Local energies for the spin-1 XXZ model on a star with six arms

The bonds ⟨ij⟩ are 1–2, 1–3, 1–4, 1–5, 1–6, 1–7. H = Σ J [SᵢˣSⱼˣ + SᵢʸSⱼʸ + Δ SᵢᶻSⱼᶻ], in the sector whose total Sᶻ is N below its maximum. Enclose the lowest eigenvalue E₀ for
  (a) N = 7; J = 2; Δ = −2
  (b) N = 7; J = 2; Δ = 1/2
  (c) N = 7; J = 2; Δ = 4

Bounds are rounded outwards (lower ones down, upper ones up). Percentages come from the rounded numbers as printed.

(a) Turn site 1 by π about z, which reverses the sign of the transverse terms (Marshall). Label each site by its number m of steps down from Sᶻ = 1, and write each coefficient as ψ times the root of the product of the binomial coefficients C(2, m). No off-diagonal element is positive, so by Perron–Frobenius some ground state is nonnegative and has every symmetry. Up to the site permutations (2 3 4 5 6 7) and (2 3), and flipping all spins, the amplitudes (with their weights) are ψ₁ on 2221000 (240), ψ₂ on 2211100 (960), ψ₃ on 2111110 (384), ψ₄ on 1222000 (40), ψ₅ on 1221100 (720), ψ₆ on 1211110 (960), ψ₇ on 1111111 (128). The weight w counts the configurations that share an amplitude, times that product. H is symmetric for the squared norm Σ wψ², and ⟨H⟩ = Σ wψ(Hψ)/Σ wψ². On the amplitudes, H acts as
  (Hψ)₁ = 4ψ₁ − 2ψ₄ − 12ψ₅
  (Hψ)₂ = 4ψ₂ − 6ψ₅ − 8ψ₆
  (Hψ)₃ = 4ψ₃ − 10ψ₆ − 4ψ₇
  (Hψ)₄ = −12ψ₁
  (Hψ)₅ = −4ψ₁ − 8ψ₂
  (Hψ)₆ = −8ψ₂ − 4ψ₃
  (Hψ)₇ = −12ψ₃
The row sums are −10, −10, −10, −12, −12, −12, −12, so E₀ ≥ −12 (Gershgorin).

For any positive ψ, the lowest level is a weighted average of the entry-by-entry ratios Hψ/ψ, as the overlap of ψ with that nonnegative ground state shows. So the least ratio is a lower bound (Barta), while ⟨H⟩ is an upper bound. ψ = (13, 13, 13, 14, 14, 14, 14) gives Hψ = (−144, −144, −144, −156, −156, −156, −156), with ratios of about −11.08, −11.08, −11.08, −11.14, −11.14, −11.14, −11.14. The least gives E₀ ≥ −78/7 ≥ −11.1429, and ⟨H⟩ = (−449280 − 1797120 − 718848 − 87360 − 1572480 − 2096640 − 279552)/(40560 + 162240 + 64896 + 7840 + 141120 + 188160 + 25088) ≤ −11.1148.

ψ = (63, 63, 63, 68, 68, 68, 68) gives Hψ = (−700, −700, −700, −756, −756, −756, −756), with ratios of about −11.11, −11.11, −11.11, −11.12, −11.12, −11.12, −11.12. The least gives E₀ ≥ −189/17 ≥ −11.1177, and ⟨H⟩ = (−10584000 − 42336000 − 16934400 − 2056320 − 37013760 − 49351680 − 6580224)/(952560 + 3810240 + 1524096 + 184960 + 3329280 + 4439040 + 591872) ≤ −11.1148.

Hence −11.1177 ≤ E₀ ≤ −11.1148, a gap of 0.026% of the trial energy's depth below the best unsymmetrized configuration (at 0). Numerically (uncertified) E₀ ≈ −11.11488, so the lower bound has 97% of the slack.

(b) Now
  (Hψ)₁ = −ψ₁ − 2ψ₄ − 12ψ₅
  (Hψ)₂ = −ψ₂ − 6ψ₅ − 8ψ₆
  (Hψ)₃ = −ψ₃ − 10ψ₆ − 4ψ₇
  (Hψ)₄ = −12ψ₁
  (Hψ)₅ = −4ψ₁ − 8ψ₂
  (Hψ)₆ = −8ψ₂ − 4ψ₃
  (Hψ)₇ = −12ψ₃
The row sums are −15, −15, −15, −12, −12, −12, −12, so E₀ ≥ −15.

ψ = (9, 9, 9, 8, 8, 8, 8) gives Hψ = (−121, −121, −121, −108, −108, −108, −108), with ratios of about −13.44, −13.44, −13.44, −13.5, −13.5, −13.5, −13.5. The least gives E₀ ≥ −27/2 = −13.5, and ⟨H⟩ = (−261360 − 1045440 − 418176 − 34560 − 622080 − 829440 − 110592)/(19440 + 77760 + 31104 + 2560 + 46080 + 61440 + 8192) = −6291/467 ≤ −13.4710.

ψ = (55, 55, 55, 49, 49, 49, 49) gives Hψ = (−741, −741, −741, −660, −660, −660, −660), with ratios of about −13.47, −13.47, −13.47, −13.47, −13.47, −13.47, −13.47. The least gives E₀ ≥ −741/55 ≥ −13.4728, and ⟨H⟩ = (−9781200 − 39124800 − 15649920 − 1293600 − 23284800 − 31046400 − 4139520)/(726000 + 2904000 + 1161600 + 96040 + 1728720 + 2304960 + 307328) ≤ −13.4711.

Hence −13.4728 ≤ E₀ ≤ −13.4711, a gap of 0.014% of the trial energy's depth below the best unsymmetrized configuration (at −1). Numerically E₀ ≈ −13.47112, so the lower bound has 99% of the slack.

(c) Now
  (Hψ)₁ = −8ψ₁ − 2ψ₄ − 12ψ₅
  (Hψ)₂ = −8ψ₂ − 6ψ₅ − 8ψ₆
  (Hψ)₃ = −8ψ₃ − 10ψ₆ − 4ψ₇
  (Hψ)₄ = −12ψ₁
  (Hψ)₅ = −4ψ₁ − 8ψ₂
  (Hψ)₆ = −8ψ₂ − 4ψ₃
  (Hψ)₇ = −12ψ₃
The row sums are −22, −22, −22, −12, −12, −12, −12, so E₀ ≥ −22.

ψ = (3, 3, 3, 2, 2, 2, 2) gives Hψ = (−52, −52, −52, −36, −36, −36, −36), with ratios of about −17.33, −17.33, −17.33, −18, −18, −18, −18. The least gives E₀ ≥ −18, and ⟨H⟩ = (−37440 − 149760 − 59904 − 2880 − 51840 − 69120 − 9216)/(2160 + 8640 + 3456 + 160 + 2880 + 3840 + 512) = −720/41 ≤ −17.5609.

ψ = (19, 19, 19, 13, 13, 13, 13) gives Hψ = (−334, −334, −334, −228, −228, −228, −228), with ratios of about −17.58, −17.58, −17.58, −17.54, −17.54, −17.54, −17.54. The least gives E₀ ≥ −334/19 ≥ −17.5790, and ⟨H⟩ = (−1523040 − 6092160 − 2436864 − 118560 − 2134080 − 2845440 − 379392)/(86640 + 346560 + 138624 + 6760 + 121680 + 162240 + 21632) ≤ −17.5646.

ψ = (60, 60, 60, 41, 41, 41, 41) gives Hψ = (−1054, −1054, −1054, −720, −720, −720, −720), with ratios of about −17.57, −17.57, −17.57, −17.56, −17.56, −17.56, −17.56. The least gives E₀ ≥ −527/30 ≥ −17.5667, and ⟨H⟩ = (−15177600 − 60710400 − 24284160 − 1180800 − 21254400 − 28339200 − 3778560)/(864000 + 3456000 + 1382400 + 67240 + 1210320 + 1613760 + 215168) ≤ −17.5646.

Hence −17.5667 ≤ E₀ ≤ −17.5646, a gap of 0.022% of the trial energy's depth below the best unsymmetrized configuration (at −8). Numerically E₀ ≈ −17.56466, so the lower bound has 97% of the slack.